Both bounds from the moments of r₁₂: masses 5 and 1 with the repulsion 1/(6r)

In the 3D continuum, two particles around a fixed centre have, in scaled units,
H = p₁²/10 + p₂²/2 − 1/r₁ − 1/r₂ + V, with V = 1/(6r₁₂).
Bound the lowest energy E.

Final and intermediate bounds are rounded outwards (lower ones down, upper ones up), with their terms rounded in the safe direction and Δ down. Gaps come from the printed bounds.

1. The bare state. Without V the ground state is φ = exp(−5r₁ − r₂), at −3, and the next level is 3/8 higher. That alone gives E ≥ −3. Convolving the two clouds gives u = r₁₂ the density −(625u/1728 − 625u²/144)e^(−2u) + (625u/1728 + 125u²/144)e^(−10u), so
⟨1/u⟩ = 205/216, ⟨u⟩ = 3323/2160, ⟨u²⟩ = 3.12, ⟨u³⟩ = 28321/3600, ⟨u⁴⟩ = 23.736, ⟨u⁵⟩ ≈ 83.4148.

2. Lower bounds. For any f(u), write ⟨f⟩φ as fφ plus a part orthogonal to φ. A state's overlap with the first is limited by its ⟨V⟩, and with the second by its excitation energy, through Cauchy–Schwarz. So E ≥ −3 + Δ whenever 0 < Δ < 3/8 and ⟨f⟩²/Δ ≥ ⟨f²/V⟩ + Var f/(3/8 − Δ).
f = 1 is Bazley's choice: ⟨1/V⟩ ≤ 9.2306 allows Δ = 0.1083, so E ≥ −2.8917.
f = 1 − 0.2u: f² = 1 − 0.4u + 0.04u², ⟨f⟩ ≥ 0.69231, ⟨f²/V⟩ ≤ 3.6307 and Var f ≤ 0.03013. As 0.69231²/0.1277 ≥ 3.6307 + 0.03013/(3/8 − 0.1277), E ≥ −2.8723.
f = 1 − 0.4u + 0.05u²: f² = 1 − 0.8u + 0.26u² − 0.04u³ + 0.0025u⁴, ⟨f⟩ ≥ 0.54062, ⟨f²/V⟩ ≤ 2.0816 and Var f ≤ 0.03285. As 0.54062²/0.1318 ≥ 2.0816 + 0.03285/(3/8 − 0.1318), E ≥ −2.8682.

3. Upper bounds. The trial state g(u)φ lies ⟨0.6g′² + Vg²⟩/⟨g²⟩ above −3.
g = 1: E ≤ −3 + 0.15818 ≤ −2.8418.
g = 1 + 0.16u: g² = 1 + 0.32u + 0.0256u² and g′² = 0.0256, so E ≤ −3 + (0.01536 + 0.21808)/1.5721 ≤ −2.8515.
A quadratic term would gain less than 0.0003 (uncertified).

Result: −2.8682 ≤ E ≤ −2.8515. Relative to the trial energy's rise above step 1, 0.1485, the gaps are 27.1% (constant f), 14.0% (linear f) and 11.2% (quadratic f). A large basis gives −2.8531 (uncertified), 0.0151 above the lower bound and 0.0016 below the upper.